Stability against breakup of charges (−1, −1, −1, +4, −1) of masses (5, 3, 3, 2, 1)

Five point charges move in continuous three-dimensional space, with H = Σ pᵢ²/2mᵢ + Σᵢ<ⱼ qᵢqⱼ/rᵢⱼ and ħ = 1. Particles 1 to 5 have charges −1, −1, −1, +4, −1 and masses 5, 3, 3, 2, 1. E is the bottom of the spectrum, at zero total momentum, with identical particles symmetric in space. Labels such as 14 name groups of particles. Is there a bound state, and by how much?

All bounds are rounded outwards (lower ones down, upper ones up). Percentages come from the printed numbers and, except the first trial function's, are rounded down.

By the HVZ theorem the continuum starts at the lowest breakup into two fragments. A trial energy proves binding only against lower bounds on those. A fragment with no attraction counts as 0, and a pair with attraction −g/r and ν = 1/mᵢ + 1/mⱼ has −g²/(2ν). Triples are bounded below by a verified local energy (Barta) or by their pairs, and quadruples by a splitting into triples. Upper bounds come from Gaussians or from their own breakups. Rounded outwards:
14: g = 4, ν = 0.7, energy [−11.4286, −11.4285]
24, 34: g = 4, ν = 5/6, energy −9.6
45: g = 4, ν = 1.5, energy [−5.3334, −5.3333]
124, 134: [−19.3037, −19.2671], at least 68% below its pair 14
145: [−15.1906, −15.1557], at least 32% below its pair 14
234: [−17.3295, −17.3042], at least 80% below its pair 24
245, 345: [−13.3135, −13.2898], at least 38% below its pair 24
1234: [−24.9415, −24.3887]
1245, 1345: [−21.4858, −21.2155]
2345: [−19.5258, −19.2761]

The breakups, up to symmetry, are:
fragments | their charges | energy
1234 + 5 | +1, −1 | [−24.9415, −24.3887]
1245 + 3 | +1, −1 | [−21.4858, −21.2155]
2345 + 1 | +1, −1 | [−19.5258, −19.2761]
124 + 35 | +2, −2 | [−19.3037, −19.2671]
234 + 15 | +2, −2 | [−17.3295, −17.3042]
145 + 23 | +2, −2 | [−15.1906, −15.1557]
245 + 13 | +2, −2 | [−13.3135, −13.2898]
235 + 14 | −3, +3 | [−11.4286, −11.4285]
125 + 34 | −3, +3 | −9.6
123 + 45 | −3, +3 | [−5.3334, −5.3333]
1235 + 4 | −4, +4 | 0
The lowest is 1234 + 5. If the lowest breakup has oppositely charged fragments, their 1/r tail binds them. Here every breakup is of that type. So the system is bound whatever a trial function gives.

A first trial function is exp(−Σ aᵢⱼrᵢⱼ²), with a₁₄ = 7.4, a₂₄ = a₃₄ = 3.9, a₄₅ = 0.17 and the rest zero. Its kinetic energy is (3/2)Σaν ≈ (3/2)(7.4 × 0.7 + 2 × 3.9 × 5/6 + 0.17 × 1.5) ≈ 17.90. Each ⟨1/r⟩ is √(8/(πΩ)), where Ω is the pair's resistance in a network of conductances aᵢⱼ: Ω₁₂ = Ω₁₃ = 0.3915, Ω₁₄ = 0.1351, Ω₁₅ = 6.017, Ω₂₃ = 0.5128, Ω₂₄ = Ω₃₄ = 0.2564, Ω₂₅ = Ω₃₅ = 6.139, Ω₄₅ = 5.882. The potential energy is 2 × 2.550 − 4 × 4.342 + 0.6505 + 2.228 − 8 × 3.151 + 2 × 0.6441 − 4 × 0.6580 ≈ −35.94. The total, about −18.04, is 28% short of −24.9415.

Sums of such Gaussians, symmetrized and with every aᵢⱼ locally optimized as a random search adds terms, under a growing cap on their widths, give in ball arithmetic the upper bounds U. Margins are relative, and rounded down.
Gaussians | U | margin below −24.9415 | below −24.3887 (no proof) | seconds
1 | −21.44 | −14.1% | −12.1% | 0.02
4 | −24.27 | −2.70% | −0.487% | 0.09
12 | −24.77 | −0.688% | 1.56% | 0.5
35 | −24.9447 | 0.0128% | 2.27% | 1.4
100 | −24.9776 | 0.144% | 2.41% | 4.1
300 | −24.9820 | 0.162% | 2.43% | 23

U first passes −24.9415 with 35 Gaussians. The system is bound, by at least 0.0405. A separate splitting of H into triples gives E ≥ −25.898, so the binding energy is at most 1.51.

In the last trial state (⟨1/r⟩ is rounded so as to raise the energy, and ⟨r⟩ is uncertified):
pairs | qᵢqⱼ | ⟨1/r⟩ | ⟨r⟩ | ⟨r⟩ of the pair alone
12, 13 | +1 | 3.4374 | 0.390 | –
14 | −4 | 5.6733 | 0.264 | 0.263
15 | +1 | 1.1595 | 1.31 | –
23 | +1 | 2.9505 | 0.453 | –
24, 34 | −4 | 4.4443 | 0.341 | 0.313
25, 35 | +1 | 1.1060 | 1.34 | –
45 | −4 | 1.2280 | 1.30 | 0.563